Building Bazley's bound for ¹A₁′, ³E′ and ¹E′ in two electrons on three charges 3/4 (equilateral triangle, R = 2 bohr)

Two electrons move in the continuum around fixed point charges: X(1), X(2) and X(3) form an equilateral triangle of side R, where R = 2. In atomic units Ĥ = h₁ + h₂ + 1/r₁₂, with h = −∇²/2 − (3/4)/r_X(1) − (3/4)/r_X(2) − (3/4)/r_X(3). Energies omit the Coulomb energy among the centres, 3·(9/16)/2 ≈ 0.844. The point group is D3h, with X(1) at (1.15, 0, 0), X(2) at (−0.58, 1.00, 0) and X(3) at (−0.58, −1.00, 0). In each of the sectors ¹A₁′ (totally symmetric), ³E′ (transforming like x) and ¹E′, the levels are E₀ ≤ E₁ ≤ …, with each multiplet counted once. Which configurations carry the lower bound on E₀?

Bounds are rounded outwards (lower ones down, upper ones up). Gaps and percentages come from the printed numbers.

The states of h below −0.119 are counted by the eigenvalues above 1 of its Birman–Schwinger kernel. Expanding that in 1518 Sturmians, with a bound on the rest, shows that eigenvalue number 31 is at most 0.942, so there are only 30: 7×a₁′ + 6×e′ + 4×a₂″ + 3×e″ + a₂′. Gaussian orbitals |i⟩ approximate those, and 2×e′ + e″ + 2×a₁′ + a₂″ more, marked °, allow for correlation. Bounds on their residuals prove h ≥ Σ eᵢ|i⟩⟨i| − 0.119(1 − P), where P projects on all 39. These are the main ones used below, with their radius about the centre of charge and their e:

orbital | √⟨r²⟩ | e
1a₁′ | 1.62 | −1.1477
1e′ | 2.48 | −0.6467
2a₁′ | 4.37 | −0.4124
2e′ | 4.9 | −0.2987
3e′ | 5.9 | −0.2743
3a₁′ | 5.2 | −0.2720
4a₁′ | 8.5 | −0.2097
4e′ | 9.8 | −0.1654
7a₁′ | 14 | −0.1266
7e′° | 4.8 | −0.0487
8e′° | 5.3 | −0.0291
9a₁′° | 5.9 | 0.0146

Without repulsion a configuration has its bare energy, the sum of its e. A state with an electron outside P is only known to lie above −1.1477 − 0.119 = −1.2667, a ceiling on every bound from these orbitals. Bazley's projection restores part of the repulsion: by Cauchy–Schwarz, 1/r₁₂ is at least the operator that is (Q r₁₂ Q)⁻¹ on a set Q of configurations and 0 elsewhere, so that replacement lowers every level. A bound is set either by an eigenvalue of the matrix inside Q or by something left outside. Q starts from the lowest configuration. Each later step adds the lowest one outside if that holds the bound down, and otherwise the one that gains most at that step. The first few give a certificate: with their bare energies D on a diagonal and a rounded matrix M ≥ Q r₁₂ Q, completing squares in D + M⁻¹ − x leaves as many negative ones as there are eigenvalues below x. That is done with the exact M⁻¹ and shown rounded, without terms under 0.0005, and rounding M and x can leave it a little below the table's row for the same configurations. The conclusions use each table's last row, and not these short certificates.

¹A₁′ has 9·10/2 (a₁′⊗a₁′) + 8·9/2 (e′⊗e′) + 5·6/2 (a₂″⊗a₂″) + 4·5/2 (e″⊗e″) + 1·2/2 (a₂′⊗a₂′) = 107 configurations. From above, 128 correlated Gaussians give −1.7564, which leaves 0.5390 to recover from bare (1a₁′)².

added to Q | its bare energy | bound set by | E₀ ≥ | recovered
(1a₁′)² | −1.1477 − 1.1477 = −2.2954 | Q's matrix | −1.8179 | 88.6%
(1e′)² | −0.6467 − 0.6467 = −1.2934 | Q's matrix | −1.8063 | 90.7%
1a₁′ 2a₁′ | −1.1477 − 0.4124 = −1.5601 | Q's matrix | −1.7992 | 92.1%
1a₁′ 9a₁′° | −1.1477 + 0.0146 = −1.1331 | Q's matrix | −1.7946 | 92.9%
1a₁′ 4a₁′ | −1.1477 − 0.2097 = −1.3574 | Q's matrix | −1.7916 | 93.5%
1a₁′ 7a₁′ | −1.1477 − 0.1266 = −1.2743 | Q's matrix | −1.7889 | 94.0%
1e′ 8e′° | −0.6467 − 0.0291 = −0.6758 | Q's matrix | −1.7867 | 94.4%
all 107 |  | Q's matrix | −1.7713 | 97.2%

For the first three, with x = −1.801:

rows of M | rows of M⁻¹, to four decimals | diagonal of D + M⁻¹ − x
2.10  −0.50  −0.55 | 0.5086  0.0737  0.0567 | 0.0142
−0.50  3.08  0.48 | 0.0737  0.3411  −0.0286 | 0.8487
−0.55  0.48  4.31 | 0.0567  −0.0286  0.2424 | 0.4833

The quadratic form is about 0.849(v₂ + 0.087v₁ − 0.034v₃)² + 0.482(v₃ + 0.123v₁)² + 0.0005v₁². Outside Q nothing is below 1a₁′ 3a₁′ at −1.4197, so E₀ ≥ −1.801, against the table's −1.7992.

³E′ has 9·8 (a₁′⊗e′) + 8·7/2 (e′⊗e′) + 8·1 (e′⊗a₂′) + 5·4 (a₂″⊗e″) + 4·3/2 (e″⊗e″) = 134 configurations. From above, 256 correlated Gaussians give −1.4446, which leaves 0.3498 to recover from bare 1a₁′ 1e′.

added to Q | its bare energy | bound set by | E₀ ≥ | recovered
1a₁′ 1e′ | −1.1477 − 0.6467 = −1.7944 | Q's matrix | −1.4682 | 93.3%
1e′ 2a₁′ | −0.6467 − 0.4124 = −1.0591 | Q's matrix | −1.4637 | 94.5%
1e′ 9a₁′° | −0.6467 + 0.0146 = −0.6321 | Q's matrix | −1.4623 | 94.9%
1a₁′ 8e′° | −1.1477 − 0.0291 = −1.1768 | Q's matrix | −1.4610 | 95.3%
1e′ 4a₁′ | −0.6467 − 0.2097 = −0.8564 | Q's matrix | −1.4599 | 95.6%
1e′ 2e′ | −0.6467 − 0.2987 = −0.9454 | Q's matrix | −1.4588 | 95.9%
1a₁′ 3e′ | −1.1477 − 0.2743 = −1.4220 | Q's matrix | −1.4579 | 96.2%
all 134 |  | Q's matrix | −1.4485 | 98.9%

For the first three, with x = −1.464:

rows of M | rows of M⁻¹, to four decimals | diagonal of D + M⁻¹ − x
3.07  −0.55  −0.25 | 0.3345  0.0395  0.0204 | 0.0041
−0.55  4.89  −0.45 | 0.0395  0.2109  0.0211 | 0.6158
−0.25  −0.45  4.97 | 0.0204  0.0211  0.2041 | 1.0360

The quadratic form is about 1.036(v₃ + 0.020v₁ + 0.020v₂)² + 0.615(v₂ + 0.064v₁)² + 0.0012v₁². Outside Q nothing is below 1a₁′ 2e′ at −1.4464, so E₀ ≥ −1.464, against the table's −1.4623.

¹E′ has 9·8 (a₁′⊗e′) + 8·9/2 (e′⊗e′) + 8·1 (e′⊗a₂′) + 5·4 (a₂″⊗e″) + 4·5/2 (e″⊗e″) = 146 configurations. From above, 256 correlated Gaussians give −1.3515, which leaves 0.4429 to recover from bare 1a₁′ 1e′.

added to Q | its bare energy | bound set by | E₀ ≥ | recovered
1a₁′ 1e′ | −1.1477 − 0.6467 = −1.7944 | 1a₁′ 2e′ | −1.4464 | 78.6%
1a₁′ 2e′ | −1.1477 − 0.2987 = −1.4464 | 1a₁′ 3e′ | −1.4220 | 84.1%
1a₁′ 3e′ | −1.1477 − 0.2743 = −1.4220 | Q's matrix | −1.3771 | 94.2%
1e′ 2e′ | −0.6467 − 0.2987 = −0.9454 | Q's matrix | −1.3741 | 94.9%
1a₁′ 8e′° | −1.1477 − 0.0291 = −1.1768 | Q's matrix | −1.3716 | 95.5%
1e′ 7e′° | −0.6467 − 0.0487 = −0.6954 | Q's matrix | −1.3695 | 95.9%
1e′ 4e′ | −0.6467 − 0.1654 = −0.8121 | Q's matrix | −1.3683 | 96.2%
all 146 |  | Q's matrix | −1.3604 | 98.0%

For the first four, with x = −1.377:

rows of M | rows of M⁻¹, to four decimals | diagonal of D + M⁻¹ − x
2.37  −0.34  −0.64  0.36 | 0.4425  0.0252  0.0468  −0.0282 | 0.0251
−0.34  4.79  0.40  −0.39 | 0.0252  0.2127  −0.0116  0.0143 | 0.1433
−0.64  0.40  5.75  −0.14 | 0.0468  −0.0116  0.1800  0.0008 | 0.1350
0.36  −0.39  −0.14  5.06 | −0.0282  0.0143  0.0008  0.2008 | 0.6324

The quadratic form is about 0.632(v₄ − 0.045v₁ + 0.023v₂ + 0.001v₃)² + 0.143(v₂ + 0.181v₁ − 0.082v₃)² + 0.134(v₃ + 0.365v₁)² + 0.0013v₁². Outside Q nothing is below 1a₁′ 4e′ at −1.3131, so E₀ ≥ −1.377, against the table's −1.3741.

Taking out of the full Q every configuration with an orbital of one symmetry lowers the bounds by:

orbitals | ¹A₁′ | ³E′ | ¹E′
a₁′ | 0.5241 (to bare (1a₁′)²) | 0.3459 (to bare 1a₁′ 1e′) | 0.4340 (to bare 1a₁′ 1e′)
e′ | 0.0194 | 0.3459 (to bare 1a₁′ 1e′) | 0.4340 (to bare 1a₁′ 1e′)
a₂″ | 0.0057 | 0.0015 | 0.0031
e″ | 0.0006 | 0.0015 | 0.0031
a₂′ | under 0.0001 | under 0.0001 | under 0.0001

The full bounds took 14 s. In the vector that attains each (uncertified), the slack comes from the projected repulsion and from replacing h by e. Those two parts reach from the unrounded bound up to that vector's own true energy, and so need not add up to the gap to the Gaussians' upper bound. That gap is also given relative to the ionization energy (the ion's ground energy, from a separate trial function, less this level's upper bound: −1.148 + 1.756 = 0.608 for ¹A₁′, −1.148 + 1.444 = 0.296 for ³E′, −1.148 + 1.351 = 0.203 for ¹E′).

sector | leading weights | true − projected repulsion | ⟨h₁ + h₂⟩ − bare | gap
¹A₁′ | (1a₁′)² 0.942, 1a₁′ 2a₁′ 0.031, (1e′)² 0.013 | 0.4893 − 0.4722 = 0.0171 | 0.0019 | 0.0149 (2.5%)
³E′ | 1a₁′ 1e′ 0.946, 1a₁′ 3e′ 0.027, 1a₁′ 2e′ 0.010 | 0.3226 − 0.3195 = 0.0031 | 0.0020 | 0.0039 (1.3%)
¹E′ | 1a₁′ 1e′ 0.747, 1a₁′ 3e′ 0.172, 1a₁′ 2e′ 0.056 | 0.3427 − 0.3331 = 0.0096 | 0.0037 | 0.0089 (4.4%)